¹⁹¹Pb in the i13/2–p3/2–f5/2–p1/2 shell model with a surface delta force, spin 1/2

¹⁹¹Pb is modelled as nine neutrons outside an inert ¹⁸²Pb core, in the finite basis of the orbits 0i13/2, 2p3/2, 1f5/2 and 2p1/2 at ε = 0, 0.7, 1 and 1.6 MeV. They interact only through the surface delta force −4πA δ(Ω₁₂), with all radial integrals set to 1 and A = 0.1 MeV. Bound E, the lowest of the 2,354 levels with spin I = 1/2 and either parity.

Bounds are rounded outwards (lower ones down, upper ones up). Gaps come from the printed numbers, and each set of other percentages is rounded to sum to 100%, counting any unlisted rest.

Some diagonal elements of the interaction V, in MeV:
i13/2–i13/2, J = 0, 2, 4, 6, 8, 10, 12: −0.70, −0.17, −0.09, −0.06, −0.04, −0.03, −0.02
i13/2–p3/2, J = 5…8: −0.18, 0, −0.06, 0
i13/2–f5/2, J = 4…9: 0, −0.03, 0, −0.06, 0, −0.16
p3/2–p3/2, J = 0, 2: −0.20, −0.04
p3/2–f5/2, J = 1…4: 0, −0.03, 0, −0.11
f5/2–f5/2, J = 0, 2, 4: −0.30, −0.07, −0.03
Between J = 0 pairs in i13/2, p3/2, f5/2, p1/2, V ≈ [−0.70, −0.37, −0.46, −0.26; −0.37, −0.20, −0.24, −0.14; −0.46, −0.24, −0.30, −0.17; −0.26, −0.14, −0.17, −0.10].

Average over all determinants of (i13/2)⁹. Pair counts times means of the unrounded V are 36·(−0.054) for i13/2–i13/2. With Σε = 0, this centroid, taken without regard to spin, is −1.94.

H is the sum over 36 pairs of V + (ε₁ + ε₂)/8, whose lowest eigenvalues are at least −1.198 (J = 0⁺), −0.372 (J = 2⁺), −0.152 (J = 4⁺) and −0.114 (J = 5⁻). So E ≥ 36·(−1.198) ≥ −43.13. By Sasaki's bound one pair state holds at most (9 − 1)/2 = 4 pairs, so filling the multiplets gives E ≥ 4·(−1.198) + 20·(−0.372) + 12·(−0.152) ≥ −14.06.

Minimizing ⟨H⟩ over two-body density matrices that obey necessary conditions gives a lower bound. Coupled to good angular momentum, the matrix has 67 entries, with ⟨I²⟩ = 3/4. D, Q and G require ⟨O†O⟩ ≥ 0 for O = aa, a†a† and a†a, and T1 and T2 require ⟨O†O + OO†⟩ ≥ 0 for a†a†a† and a†a†a, in blocks labelled by the rank and parity of O. Where a row's optimum clearly violates a block not yet imposed, one is named.
conditions | blocks, largest size | E ≥ | gap | violated eigenvalue | time
D | 15, 6 | −26.21 | 1838% | G(1⁺): −2.8 | 20 ms
DQ | 30, 6 | −26.21 | 1838% | G(1⁺): −2.8 | 30 ms
DG | 35, 9 | −3.89 | 121% | T2(15/2⁺): −0.015 | 60 ms
DQG | 50, 9 | −3.89 | 121% | T2(15/2⁺): −0.015 | 60 ms
+T1 | 80, 16 | −3.89 | 121% | T2(15/2⁺): −0.015 | 0.1 s
+T2 | 115, 50 | −3.84 | 117% | – | 0.9 s
From above, diagonalization in the better parity sector (78,746 states, 43 s) gives −2.32. So −3.84 ≤ E ≤ −2.32 MeV, with the lower bound from the +T2 row, whose own certificate isn't printed. Gaps to that upper bound are shares of 1.30 MeV, the depth of V's lowest eigenvalue.

In the trial state, the DQG certificate's squares make up its gap of 1.57 MeV (G 95%, D 5%). Of its 20 G blocks, these matter most. Listed, from unrounded values, are the lowest eigenvalue at the DQ optimum, the MeV lost if the block is dropped, its squares' value in the trial state, and the main transitions in its leading square.
block | eigenvalue | loss | value | transitions
(1⁺) | −2.77 | 0.27 | 0.27 | 29% f5/2→f5/2, 26% f5/2→p3/2, 14% p3/2→f5/2
(9⁺) | −0.84 | 0.19 | 0.13 | 100% i13/2→i13/2
(3⁺) | −2.77 | 0.12 | 0.29 | 34% p1/2→f5/2, 26% f5/2→f5/2, 14% f5/2→p1/2
(4⁻) | −1.33 | 0.019 | 0.02 | 93% f5/2→i13/2, 7% i13/2→f5/2
(5⁻) | −1.56 | 0.018 | 0.16 | 67% p3/2→i13/2, 22% f5/2→i13/2, 9% i13/2→p3/2
(7⁻) | −1.56 | 0.016 | 0.05 | 49% p1/2→i13/2, 25% f5/2→i13/2, 19% p3/2→i13/2
(2⁺) | −2.37 | 0.0093 | 0.15 | 31% p1/2→p3/2, 23% f5/2→p3/2, 17% p1/2→f5/2
(6⁻) | −1.56 | 0.0064 | 0.07 | 46% p1/2→i13/2, 27% f5/2→i13/2, 20% p3/2→i13/2

The orbits' occupations (uncertified), and the number of pairs in the fullest J = 0 state:
optimum | i13/2 | p3/2 | f5/2 | p1/2 | pairs
DQ | 5.10 | 1.58 | 1.74 | 0.57 | 23.86
DQG | 8.20 | 0.39 | 0.35 | 0.06 | 2.57
+T1 | 8.20 | 0.39 | 0.35 | 0.06 | 2.57
+T2 | 8.24 | 0.38 | 0.33 | 0.05 | 2.56
diagonalization | 7.67 | 0.87 | 0.24 | 0.22 | 1.56

With ⟨H⟩ ≤ −2.32 added, the last rung proves that the lowest state has, on average, 5.18 to 9.00 nucleons in i13/2, 0.00 to 2.92 in p3/2, 0.00 to 2.63 in f5/2 and 0.00 to 1.22 in p1/2.